An electron and a repulsive charge in a hard sphere with a tetrahedral field

In atomic units and without spin, H = ½p² + 1/r + 0.7(x²z − y²z) in the continuum ball r < 2, with ψ = 0 at its wall. Enclose E, the lowest level with L_z ≡ 1 mod 2 and even parity in y. Levels are counted within that sector.

Bounds are rounded outwards (lower ones and floors down, upper ones up). Gaps come from the printed numbers.

Split off U = 0.7(x²z − y²z), which is at least −2.156 in the ball. The rest separates, and local energies bound its first levels:
level | orbital (m) | at least | with U = −2.156
1 | 2p (1) | 3.430 | 1.274
2 | 3d (1) | 4.961 | 2.805
3 | 4f (1) | 6.858 | 4.702
4 | 4f (3) | 6.858 | 4.702
5 | 3p (1) | 8.619 | 6.463

Try f = r(2 − r)Y(1, 1), where Y(ℓ, m) are normalized spherical harmonics with Condon–Shortley signs, taken real and going as cos mφ.
  (x²z − y²z)Y(1, 1) = r³[(2√5/35)Y(2, 1) + (√210/105)Y(4, 3) − (√30/105)Y(4, 1)], and ⟨r³⟩ = 7/3.
With ⟨½p²⟩ = 21/8 and ⟨1/r⟩ = 7/8, E ≤ 2.625 + 0.875 ≤ 3.500, and the variance is 1.896. Temple's bound E ≥ ⟨H⟩ − variance/(ρ − ⟨H⟩) needs a floor ρ under level 2 but above ⟨H⟩, and 2.805 is too low.

To raise it, replace U by sU − 2.156(1 − s), so that every level rises with s. A floor ρ for one level then stays valid at larger s. There, each negative root of (H − ρ)v = μ(H − ρ)²v in a basis gives a floor ρ + 1/μ for one of the levels below (Lehmann). With 308 polynomials, and each s chosen beforehand from their Ritz values:
s | floor used | new floors, from level 1 | seconds, given the matrices
0.75 | 6.463 for level 5 | 2.868, 4.410, 6.300, 6.327 | 0.02
1 | 6.300 for level 3 | 3.388, 4.939 | 0.02
With ρ = 4.939 as the floor for level 2, the single function f gives about 3.5000 − 1.896/1.439, so E ≥ 2.1. Two orthogonal functions, each normalized, do better:
function | row of H | row of H² | coefficient
r(2 − r)Y(1, 1) | 3.5000, 0.3873 | 14.146, 10.990 | 10
r(2 − r)(r − 5/4)Y(1, 1) | 0.3873, 9.3000 | 10.990, 119.008 | −1
That mixture has ⟨H⟩ ≈ 351.554/101 ≈ 3.4807, ⟨H²⟩ ≈ 1313.808/101 ≈ 13.008 and variance 0.893, so 2.86 ≤ E ≤ 3.49.

Lehmann's lower bound is Temple's for the best mixture. Here it and Ritz's upper bound use polynomials in r, x, y and z that vanish at the wall, and Δ ≈ 1.55 is the distance to level 2.
degree | functions | Lehmann from 4.939 | Ritz | gap/Δ | seconds, given the matrices
2 | 1 | 2.1 | 3.6 | 0.97 | 0.003
3 | 3 | 2.91 | 3.45 | 0.35 | 0.003
4 | 7 | 3.342 | 3.403 | 0.039 | 0.002
5 | 13 | 3.363 | 3.392 | 0.019 | 0.003
6 | 22 | 3.38813 | 3.38894 | 5.2e-4 | 0.003
8 | 50 | 3.38873 | 3.38884 | 7.1e-5 | 0.005
10 | 95 | 3.38883333 | 3.38883388 | 3.5e-7 | 0.007
The first floor, 2.805, is below E itself.

The best function has ⟨x²z − y²z⟩ ≈ −0.119 (f has 0), and its largest weights are 0.9796 on Y(1, 1), 0.0182 on Y(2, 1), 0.0018 on Y(4, 3), 2.6e-4 on Y(4, 1) and 7.7e-5 on Y(3, 3) (uncertified).

Scaling the applied field:
factor | steps in s | level 2's floor before | after | lower | upper
0.1 | 1 | 4.745 | 4.961 | 3.42999 | 3.43000
0.3 | 1 | 4.314 | 4.959 | 3.42667 | 3.42668
0.7 | 1 | 3.451 | 4.950 | 3.41006 | 3.41007
1 | 2 | 2.805 | 4.939 | 3.38883 | 3.38884
1.3 | 2 | 2.158 | 4.925 | 3.36003 | 3.36004